What an optimal T2′ certificate looks like

Example 1: dinitrogen tetroxide with its N4–O6 bond stretched to 1.55 Å, in the valence orbitals of 6-31G

Dinitrogen tetroxide (N₂O₄, SMILES O=[N+]([O-])[N+](=O)[O-], with its heavy atoms numbered from the left), with its N4–O6 bond stretched from 1.18 to 1.55 Å. Its nuclei are fixed at these points, in Å:
O1 −1.154 −1.208 0
N2 −0.024 −0.88 0
O3 1.022 −1.418 0
N4 0.14 0.821 0
O5 1.269 1.149 0
O6 −1.238 1.53 0
We keep 34 electrons in 24 delocalized RHF/6-31G valence orbitals, freeze 12 core electrons and leave out everything beyond the span of the intrinsic atomic orbitals (built on a minimal ANO-RCC basis). They are named by their main parts. Filled in Hartree–Fock: 1 = s(O1) + σ(O1–N2) + σ(N2–O3) + s(O3) + σ(N4–O5), 2 = σ(N4–O5) + sp(O5), 3 = s(O1) + σ(O1–N2) − σ(N2–O3) − s(O3), 4 = σ(N4–O6) + s(O6), 5 = s(O1) − σ(N2–N4) + s(O3) − σ(N4–O6) + sp(O5) + s(O6), 6 = s(O1) − σ(N2–N4) + s(O3) + σ(N4–O5) + σ(N4–O6) − sp(O5) − s(O6), 7 = s(O1) + p(O1) − σ(O1–N2) − σ(N2–O3) + σ(N2–N4) + s(O3) + p(O3) − σ(N4–O5) + sp(O5) − p(O5), 8 = πz(O1–N2) + πz(N2–O3) + πz(N4–O5), 9 = s(O1) − σ(O1–N2) + σ(N2–O3) − s(O3), 10 = s(O1) − σ(N4–O5) + σ(N4–O6) + sp(O5) + p(O5) − s(O6), 11 = πz(N4–O5), 12 = p(O1) + p(O3) − σ(N4–O6) − sp(O5) + p(O5), 13 = p(O1) − p(O3) − p(O6), 14 = πz(O1–N2) − πz(N2–O3), 15 = p(O1) + p(O6), 16 = pz(O6), 17 = p(O1) − σ(N2–N4) + p(O3) − p(O5) − p(O6). Empty: 18 = πz*(O1–N2–O3) − πz*(N4–O5), 19 = σ*(N2–N4) − σ*(N4–O6), 20 = πz*(O1–N2–O3) + πz*(N4–O5), 21 = σ*(N2–N4) + σ*(N4–O6), 22 = σ*(O1–N2) − σ*(N2–O3), 23 = σ*(N4–O5), 24 = σ*(O1–N2) + σ*(N2–O3) − σ*(N4–O5).

H is the Hamiltonian in these orbitals, defined by its integrals rounded to doubles, and E₀ is its lowest singlet energy, in this finite basis and not the continuum. Energies are in millihartree, measured from the Hartree–Fock energy, rounded to −407.71861 hartree. Hartree–Fock means the solution that our iterations reach, which need not be the lowest. Bounds are proved, rounding errors included, and other numbers are only computed. The bounds are rounded outwards, and the windows between them come from the printed numbers. A solve can stop short of its optimum, usually by under 0.1 millihartree, so two solves of the same program can differ slightly.

A lower bound L comes from a semidefinite program that writes H − L as a sum of squares, plus terms that vanish at this electron number and spin. The P, Q and G conditions supply the squares O†O in which O is a sum of terms a_p a_q (P), of terms a†_p a†_q (Q), or of terms a†_p a_q and a constant (G). The T2′ condition supplies (C + u)†(C + u) + (C + v)(C + v)†, whose three-body parts cancel. Here C is a sum of cubic terms a†_p a_q a_r, and u and v are sums of single annihilators. We use the doublet part of T2′, in which C has spin ½ and is a sum of terms E_pq a_r, where E_pq = a†_p↑ a_q↑ + a†_p↓ a_q↓. The dual program minimizes the energy over one- and two-electron density matrices that give the vanishing terms a zero mean and no allowed square a negative one. No real state need have these relaxed density matrices. A square's mean is a quadratic form in its coefficients, so each condition says that this form's matrix has no negative eigenvalue. To write it, we normal-order the terms with respect to Hartree–Fock, and count distinct products of spin-orbital operators as orthonormal.

An upper bound comes from a trial state, for which we try two or more choices of orbitals and starting point, suggested by a rough solve with T2′, and keep the most promising. Apart from the bound, we compute the state's second-order perturbation correction, from a random sample of its terms if there are too many to sum. After the rough solve, each solve starts near the trial state's density matrices or from an earlier solution, so a relaxed value that hardly affects the lower bound can stay too close to the trial state's.

A selected-CI trial state of about 1 million determinants in localized orbitals gives E₀ ≤ −436.2, and second-order perturbation theory would lower its energy by 5.3. P, Q and G give E₀ ≥ −550.3, so the window between the bounds is 114.1 wide. Adding T2′ gives E₀ ≥ −452.2, a window of 16.0.

Where the energy is. The pair energy of two occupied orbitals is the mean of the terms of H that move an electron from each into the empty orbitals.
pair (a selection) | in the trial state | relaxed, with P, Q and G | relaxed, with T2′ too
2,11 | −8.0 | −8.8 | −8.0
8,8 | −9.1 | −10.2 | −9.2
10,11 | −11.0 | −12.9 | −11.4
11,11 | −15.7 | −16.7 | −15.2
11,12 | −8.9 | −10.7 | −9.4
13,14 | −13.4 | −16.8 | −14.3
14,14 | −23.5 | −24.9 | −23.5
16,17 | −10.9 | −14.6 | −11.8
17,17 | −13.0 | −16.6 | −13.6

Where the slack is. The certificate isn't unique, since a conserved quantity such as N̂ times an annihilator can be moved between C and u and v. We move all of those out of C, which makes its coefficients traceless. A block's weight is the sum of its squared coefficients, its rank counts its orthogonal squares that weigh over 1 millihartree, and its slack is the mean of its squares in the trial state. The slacks add up to the window, apart from rounding. A spin multiplet of squares counts once in the rank, and in full in the weight. With T2′, the ranks can depend on how many squares our solver starts with, and need not be what the optimum requires. With P, Q and G alone:
block | rank | weight | slack
singlet P | 19 | 700 | 4.12
triplet P | 2 | 16 | 0.02
singlet Q | 149 | 15000 | 16.53
triplet Q | 115 | 15000 | 11.80
singlet G | 120 | 22000 | 62.37
triplet G | 80 | 9400 | 19.17
With T2′:
block | rank | weight | slack
singlet P | 0 | under 1 | 0.00
triplet P | 0 | under 1 | 0.00
singlet Q | 48 | 7900 | 0.66
triplet Q | 29 | 1900 | 0.12
singlet G | 8 | 1900 | 1.83
triplet G | 5 | 180 | 0.01
T2′ | 25 | 25000 | 13.31

Dressed annihilators. The Hartree–Fock state is annihilated by a_s if s is empty and by a†_s if s is filled. So call a_s the leading term of s, in u if s is empty and in v if it is filled. Let Z be the Gram matrix of the T2′ squares' coefficients, shared equally between the two spins, and let W be its block on the leading terms. Column s of Z W⁻¹ defines a square τ_s with the coefficient 1 on the leading term of s and 0 on the other leading terms. Here W is nearly singular, so in forming the τ_s we don't count the leading term of 15. With no repulsion, W could be f − μ on the empty orbitals and μ − f on the filled ones, for the Fock matrix f and a Fermi level μ. The table compares them. It then gives, in thousandths, the trial state's mean of the leading term's square alone (n_s or 1 − n_s, for one spin), its mean of τ_s, and the mean of τ_s at the relaxed density matrices of P, Q and G, where a negative value is a violation. We start the solver with each W_ss near |f_ss − μ|. We stop it once the bound has settled, so a W_ss that hardly affects the bound can still be well off its optimal value.
orbital | f_ss | W_ss | leading term alone | τ_s | τ_s, relaxed
1 | −1766 | 1159 | 4.9 | 0.16 | −1.0
2 | −1706 | 1082 | 5.4 | 0.17 | −1.6
3 | −1566 | 994 | 5.7 | 0.16 | −2.0
4 | −1324 | 576 | 5.0 | 0.36 | −1.7
5 | −1087 | 509 | 10.4 | 0.43 | −5.7
6 | −931 | 398 | 8.5 | 0.60 | −4.8
7 | −887 | 363 | 8.5 | 0.50 | −2.1
8 | −840 | 331 | 19.1 | 0.68 | −5.0
9 | −813 | 315 | 11.0 | 0.71 | −3.2
10 | −776 | 241 | 19.1 | 1.13 | −4.7
11 | −738 | 234 | 30.6 | 1.18 | −9.1
12 | −699 | 188 | 22.5 | 1.49 | −6.5
13 | −597 | 101 | 11.8 | 1.17 | −0.6
14 | −536 | 92 | 44.4 | 1.92 | −9.8
15 | −530 | 22 | 14.1 | – | –
16 | −511 | 33 | 79.9 | 5.37 | −26.1
17 | −483 | 35 | 56.5 | 11.19 | −48.2
18 | −10 | 50 | 108.3 | 6.35 | −3.3
19 | 67 | 113 | 71.8 | 5.07 | −45.3
20 | 76 | 106 | 67.3 | 2.57 | −32.6
21 | 238 | 212 | 63.1 | 3.12 | −26.3
22 | 528 | 467 | 18.8 | 0.86 | −10.2
23 | 636 | 587 | 15.3 | 0.73 | −10.2
24 | 797 | 722 | 12.8 | 0.52 | −8.0

Double excitations. If the state has the amplitude t on the excitation i↑ j↓ → a↑ b↓, then to first order τ_a needs the term −t E_bj a_i and τ_i the term t E_jb a_a, in order to vanish on it. First-order perturbation theory with the diagonal of f gives t = −(ai|bj)/Δ, where Δ = f_aa + f_bb − f_ii − f_jj. The trial state's counterpart is ⟨a†_a↑ a†_b↓ a_j↓ a_i↑⟩.
i,j → a,b (a selection) | (ai|bj) | Δ | first-order t | trial state | coefficient in τ_a | in τ_i
5,17 → 19,19 | 47 | 1704 | −0.028 | −0.046 | 0.061 | −0.043
8,8 → 20,20 | 99 | 1832 | −0.054 | −0.054 | 0.038 | −0.066
10,10 → 21,21 | 53 | 2028 | −0.026 | −0.029 | 0.021 | −0.034
11,11 → 18,18 | 122 | 1456 | −0.084 | −0.073 | 0.061 | −0.117
11,11 → 18,20 | −64 | 1542 | 0.042 | 0.037 | −0.030 | 0.057
11,11 → 20,20 | 52 | 1628 | −0.032 | −0.029 | 0.026 | −0.043
11,16 → 18,18 | −31 | 1229 | 0.025 | 0.030 | −0.045 | 0.048
12,16 → 21,18 | 27 | 1438 | −0.019 | −0.043 | 0.020 | −0.038
13,14 → 19,20 | −41 | 1276 | 0.032 | 0.033 | −0.044 | 0.041
14,14 → 18,18 | 46 | 1052 | −0.044 | −0.049 | 0.044 | −0.072
14,14 → 18,20 | 68 | 1138 | −0.060 | −0.069 | 0.063 | −0.095
14,14 → 20,20 | 109 | 1224 | −0.089 | −0.107 | 0.101 | −0.135
15,15 → 21,21 | 39 | 1536 | −0.025 | −0.034 | 0.034 | –
16,15 → 18,21 | −25 | 1269 | 0.020 | 0.039 | −0.038 | 0.032
16,16 → 18,18 | 55 | 1002 | −0.055 | −0.083 | 0.030 | −0.071
16,16 → 18,20 | −26 | 1088 | 0.024 | 0.036 | −0.015 | 0.025
16,17 → 18,21 | −31 | 1222 | 0.025 | 0.066 | −0.068 | 0.050
16,17 → 20,21 | 17 | 1308 | −0.013 | −0.031 | 0.030 | −0.027
17,17 → 19,19 | 89 | 1100 | −0.081 | −0.129 | 0.173 | −0.202

Other terms. These are the largest coefficients of E_pq a_r in some of the τ_s. Before each we give the integral (sr|pq), to which its product with a†_s contributes.

τ_14:
p,q,r | (sr|pq) | coefficient
8,20,14 | 47 | −0.20
1,3,20 | 105 | −0.16
3,1,20 | 105 | −0.16
8,18,14 | 33 | −0.14
14,20,20 | 109 | −0.14
14,8,20 | 110 | −0.13
6,9,20 | 85 | −0.13
8,14,20 | 110 | −0.12

τ_16:
p,q,r | (sr|pq) | coefficient
4,4,18 | 83 | −0.30
4,4,16 | 587 | −0.24
11,11,18 | −54 | 0.22
23,23,16 | 307 | 0.21
2,2,16 | 282 | 0.21
15,15,18 | 71 | −0.19
2,2,18 | −72 | 0.18
16,16,18 | 94 | −0.17

τ_18:
p,q,r | (sr|pq) | coefficient
4,4,16 | 83 | 0.37
16,16,16 | 94 | 0.31
15,15,16 | 71 | 0.25
4,16,4 | 18 | 0.23
11,16,16 | 53 | 0.22
8,14,14 | 71 | 0.21
11,18,11 | 122 | 0.21
2,2,18 | 472 | 0.21

τ_20:
p,q,r | (sr|pq) | coefficient
8,14,14 | 110 | 0.27
1,3,14 | 105 | 0.17
11,11,18 | −119 | −0.16
3,1,14 | 105 | 0.16
14,8,14 | 110 | 0.16
2,2,18 | −122 | −0.14
4,4,16 | −45 | −0.14
3,3,18 | 128 | 0.13

How the squares rebuild H. The term a†_s↑ a†_p↓ a_q↓ a_r↑ has the coefficient (sr|pq) in H. The T2′ squares supply it through products of a cubic term with a single operator from u or v, which can carry any of the four indices, and through products of two cubic terms. Up to rounding, the parts in each row add up to the integral.
integral (a selection) | value | single s | single r | single p | single q | two cubic terms | P | Q and G
(1,2|18,20) | −96 | −5 | −2 | −6 | −13 | −63 | 0 | −7
(1,3|1,3) | 180 | 10 | −1 | 10 | −1 | 56 | 0 | 106
(1,3|8,14) | 123 | 16 | 6 | 31 | −1 | 39 | 0 | 31
(1,3|14,20) | 105 | 15 | 4 | 17 | 19 | 35 | 0 | 16
(1,3|22,24) | 140 | 9 | 7 | 24 | 47 | 45 | 0 | 9
(8,14|20,14) | 110 | 5 | 7 | 31 | 13 | 35 | 0 | 20
(11,18|11,18) | 122 | 29 | 3 | 29 | 3 | 24 | 0 | 34
(13,22|24,22) | −50 | −1 | −21 | −3 | −10 | −9 | 0 | −7
(14,20|14,20) | 109 | 14 | 11 | 14 | 11 | 36 | 0 | 23
(17,19|23,24) | −60 | −9 | −16 | −1 | −12 | −19 | 0 | −3
(18,20|18,20) | 126 | 6 | 14 | 6 | 14 | 78 | 0 | 9
(22,24|22,24) | 127 | 10 | 34 | 10 | 34 | 33 | 0 | 5

Example 2: nitrous oxide with its N1–N2 bond stretched to 1.55 Å, in 6-31G*

The definitions and methods carry over from above, with every symbol now referring to this example.

Nitrous oxide (N₂O, SMILES [N-]=[N+]=O, with its heavy atoms numbered from the left), with its N1–N2 bond stretched from 1.11 to 1.55 Å. Its nuclei are fixed at these points, in Å:
N1 0 0 1.475
N2 0 0 −0.075
O 0 0 −1.225
We keep 16 electrons in 39 localized RHF/6-31G* orbitals, and freeze 6 core electrons. Filled in Hartree–Fock: 1 = s(N1), 2 = σ(N1–N2), 3 = πx(N1–N2), 4 = πy(N1–N2), 5 = σ(N2–O), 6 = πx(N2–O), 7 = πy(N2–O), 8 = sp(O). Empty: 9 = σ*(N1–N2), 10 = πx*(N1–N2–O), 11 = πy*(N1–N2–O), 12 = σ*(N2–O). Outer (empty, and beyond the valence shells): 13–21 = s, px, py, pz, dxy, dyz, dz², dxz, dx²−y² on N1; 22–30 = s, px, py, pz, dxy, dyz, dz², dxz, dx²−y² on N2; 31–39 = s, px, py, pz, dxy, dyz, dz², dxz, dx²−y² on O.

Energies are in millihartree, measured from the Hartree–Fock energy, rounded to −183.46096 hartree.

A selected-CI trial state of about 1 million determinants in localized orbitals gives E₀ ≤ −598.1, and second-order perturbation theory would lower its energy by 16.4. P, Q and G give E₀ ≥ −802.1, so the window between the bounds is 204.0 wide. Adding T2′ gives E₀ ≥ −629.2, a window of 31.1.

Where the energy is.
pair (a selection) | in the trial state | relaxed, with P, Q and G | relaxed, with T2′ too
2,2: σ(N1–N2), σ(N1–N2) | −19.0 | −30.7 | −20.3
2,3: σ(N1–N2), πx(N1–N2) | −30.9 | −39.9 | −32.4
3,4: πx(N1–N2), πy(N1–N2) | −48.2 | −53.9 | −48.7
4,4: πy(N1–N2), πy(N1–N2) | −31.7 | −39.3 | −32.9
5,7: σ(N2–O), πy(N2–O) | −25.2 | −34.4 | −26.9
6,7: πx(N2–O), πy(N2–O) | −37.6 | −46.6 | −39.2

Where the slack is. With P, Q and G alone:
block | rank | weight | slack
singlet P | 485 | 52000 | 31.33
triplet P | 370 | 100000 | 19.90
singlet Q | 27 | 2100 | 11.50
triplet Q | 5 | 430 | 2.76
singlet G | 239 | 74000 | 103.04
triplet G | 143 | 33000 | 35.31
With T2′:
block | rank | weight | slack
singlet P | 177 | 11000 | 0.46
triplet P | 106 | 5900 | 0.03
singlet Q | 2 | 260 | 0.21
triplet Q | 0 | under 1 | 0.00
singlet G | 36 | 8300 | 4.49
triplet G | 1 | 3.0 | 0.00
T2′ | 51 | 100000 | 25.80

Dressed annihilators.
orbital (a selection) | f_ss | W_ss | leading term alone | τ_s | τ_s, relaxed
1 s(N1) | −908 | 395 | 18.0 | 1.66 | −15.0
2 σ(N1–N2) | −1018 | 527 | 34.8 | 1.85 | −23.8
3 πx(N1–N2) | −459 | 97 | 81.7 | 8.34 | −10.7
4 πy(N1–N2) | −459 | 97 | 81.7 | 8.28 | −10.6
5 σ(N2–O) | −1481 | 927 | 15.8 | 1.05 | −12.6
6 πx(N2–O) | −708 | 262 | 33.0 | 2.99 | −16.2
7 πy(N2–O) | −708 | 262 | 33.0 | 2.97 | −16.2
8 sp(O) | −1050 | 533 | 12.2 | 1.18 | −10.0
9 σ*(N1–N2) | 292 | 157 | 38.8 | 4.22 | −8.5
10 πx*(N1–N2–O) | 57 | 57 | 96.9 | 6.78 | −38.8
11 πy*(N1–N2–O) | 57 | 57 | 96.9 | 6.77 | −38.8
12 σ*(N2–O) | 777 | 624 | 14.4 | 1.18 | −6.8
13 outer s(N1) | 1302 | 1136 | 3.5 | 0.23 | −0.3
14 outer px(N1) | 979 | 796 | 4.3 | 0.35 | −1.4
17 outer dxy(N1) | 2019 | 1814 | 2.0 | 0.13 | −1.7
31 outer s(O) | 2085 | 1926 | 2.9 | 0.19 | −0.4
32 outer px(O) | 1153 | 1037 | 4.4 | 0.30 | −0.9
35 outer dxy(O) | 1979 | 1848 | 2.0 | 0.15 | −1.3

Off the diagonal:
orbitals (a selection) | f_st | W_st
5,8 (occupied) | −305 | 262
1,2 (occupied) | −210 | 160
2,5 (occupied) | −189 | 160
3,6 (occupied) | −118 | 86
29,38 (empty) | 554 | 508
31,37 (empty) | 552 | 516
19,28 (empty) | −467 | −441
22,28 (empty) | 450 | 406

Double excitations.
i,j → a,b (a selection) | (ai|bj) | Δ | first-order t | trial state | coefficient in τ_a | in τ_i
1,1 → 9,9: s(N1), s(N1) → σ*(N1–N2), σ*(N1–N2) | 107 | 2400 | −0.045 | −0.055 | 0.069 | −0.081
2,2 → 9,9: σ(N1–N2), σ(N1–N2) → σ*(N1–N2), σ*(N1–N2) | 117 | 2620 | −0.045 | −0.055 | 0.059 | −0.053
2,2 → 11,11: σ(N1–N2), σ(N1–N2) → πy*(N1–N2–O), πy*(N1–N2–O) | 52 | 2150 | −0.024 | −0.022 | 0.028 | −0.036
2,4 → 9,11: σ(N1–N2), πy(N1–N2) → σ*(N1–N2), πy*(N1–N2–O) | 104 | 1826 | −0.057 | −0.066 | 0.064 | −0.075
3,3 → 10,10: πx(N1–N2), πx(N1–N2) → πx*(N1–N2–O), πx*(N1–N2–O) | 145 | 1032 | −0.141 | −0.157 | 0.164 | −0.188
3,4 → 10,11: πx(N1–N2), πy(N1–N2) → πx*(N1–N2–O), πy*(N1–N2–O) | 121 | 1032 | −0.117 | −0.094 | 0.129 | −0.140
3,6 → 10,10: πx(N1–N2), πx(N2–O) → πx*(N1–N2–O), πx*(N1–N2–O) | −3 | 1281 | 0.002 | 0.033 | −0.037 | 0.026
4,2 → 9,11: πy(N1–N2), σ(N1–N2) → σ*(N1–N2), πy*(N1–N2–O) | 18 | 1826 | −0.010 | −0.029 | 0.017 | −0.028
4,3 → 10,11: πy(N1–N2), πx(N1–N2) → πx*(N1–N2–O), πy*(N1–N2–O) | 12 | 1032 | −0.012 | −0.043 | 0.023 | −0.033
4,4 → 9,9: πy(N1–N2), πy(N1–N2) → σ*(N1–N2), σ*(N1–N2) | 28 | 1502 | −0.019 | −0.030 | 0.053 | −0.034
4,4 → 15,15: πy(N1–N2), πy(N1–N2) → outer py(N1), outer py(N1) | 81 | 2876 | −0.028 | −0.022 | 0.036 | −0.023
5,5 → 12,12: σ(N2–O), σ(N2–O) → σ*(N2–O), σ*(N2–O) | 199 | 4516 | −0.044 | −0.048 | 0.049 | −0.050
6,4 → 10,11: πx(N2–O), πy(N1–N2) → πx*(N1–N2–O), πy*(N1–N2–O) | −6 | 1281 | 0.005 | 0.022 | −0.040 | 0.034
6,6 → 10,10: πx(N2–O), πx(N2–O) → πx*(N1–N2–O), πx*(N1–N2–O) | 125 | 1530 | −0.082 | −0.075 | 0.081 | −0.115
6,6 → 32,32: πx(N2–O), πx(N2–O) → outer px(O), outer px(O) | 102 | 3722 | −0.027 | −0.027 | 0.031 | −0.017
6,7 → 10,11: πx(N2–O), πy(N2–O) → πx*(N1–N2–O), πy*(N1–N2–O) | 103 | 1530 | −0.067 | −0.053 | 0.071 | −0.088
7,5 → 11,12: πy(N2–O), σ(N2–O) → πy*(N1–N2–O), σ*(N2–O) | −119 | 3023 | 0.039 | 0.035 | −0.039 | 0.046

Other terms.

τ_5, led by σ(N2–O):
p,q,r | (sr|pq) | coefficient
5,5,5: σ(N2–O), σ(N2–O), σ(N2–O) | 954 | −0.08
12,12,5: σ*(N2–O), σ*(N2–O), σ(N2–O) | 843 | −0.07
12,28,5: σ*(N2–O), outer dz²(N2), σ(N2–O) | 130 | −0.07
12,37,5: σ*(N2–O), outer dz²(O), σ(N2–O) | −112 | 0.05
34,12,12: outer pz(O), σ*(N2–O), σ*(N2–O) | −73 | 0.05
32,32,12: outer px(O), outer px(O), σ*(N2–O) | −112 | 0.05
33,33,12: outer py(O), outer py(O), σ*(N2–O) | −112 | 0.05
5,12,12: σ(N2–O), σ*(N2–O), σ*(N2–O) | 199 | −0.05

τ_6, led by πx(N2–O):
p,q,r | (sr|pq) | coefficient
8,8,10: sp(O), sp(O), πx*(N1–N2–O) | 191 | −0.18
39,39,10: outer dx²−y²(O), outer dx²−y²(O), πx*(N1–N2–O) | 139 | −0.17
35,35,10: outer dxy(O), outer dxy(O), πx*(N1–N2–O) | 139 | −0.17
32,32,10: outer px(O), outer px(O), πx*(N1–N2–O) | 135 | −0.16
32,32,6: outer px(O), outer px(O), πx(N2–O) | 562 | −0.16
38,38,10: outer dxz(O), outer dxz(O), πx*(N1–N2–O) | 133 | −0.16
6,6,10: πx(N2–O), πx(N2–O), πx*(N1–N2–O) | 119 | −0.14
6,10,6: πx(N2–O), πx*(N1–N2–O), πx(N2–O) | 119 | −0.14

τ_9, led by σ*(N1–N2):
p,q,r | (sr|pq) | coefficient
1,1,9: s(N1), s(N1), σ*(N1–N2) | 644 | 0.15
16,9,9: outer pz(N1), σ*(N1–N2), σ*(N1–N2) | 146 | 0.12
1,1,1: s(N1), s(N1), s(N1) | −33 | −0.12
19,9,16: outer dz²(N1), σ*(N1–N2), outer pz(N1) | 8 | 0.11
9,1,16: σ*(N1–N2), s(N1), outer pz(N1) | 7 | 0.11
20,20,9: outer dxz(N1), outer dxz(N1), σ*(N1–N2) | 631 | 0.11
18,18,9: outer dyz(N1), outer dyz(N1), σ*(N1–N2) | 631 | 0.11
1,1,16: s(N1), s(N1), outer pz(N1) | 133 | −0.10

How the squares rebuild H.
integral (a selection) | value | single s | single r | single p | single q | two cubic terms | P | Q and G
(1,4|1,4) | 87 | 28 | 2 | 28 | 2 | −1 | 2 | 27
(1,4|13,15) | 79 | 35 | 10 | 4 | 7 | 12 | 1 | 11
(1,9|19,9) | 94 | 26 | 6 | −10 | −4 | 26 | −2 | 52
(3,10|3,10) | 145 | 19 | 10 | 19 | 10 | 63 | 2 | 21
(5,12|5,12) | 199 | 44 | 34 | 44 | 34 | 8 | 3 | 32
(5,12|34,12) | −73 | −39 | 8 | −15 | 6 | −4 | 1 | −30
(6,8|6,8) | 86 | 5 | 23 | 5 | 23 | −4 | 1 | 33
(9,19|9,19) | 113 | 0 | 23 | 0 | 23 | 4 | 55 | 8
(22,24|22,24) | 95 | 1 | 0 | 1 | 0 | 16 | 68 | 8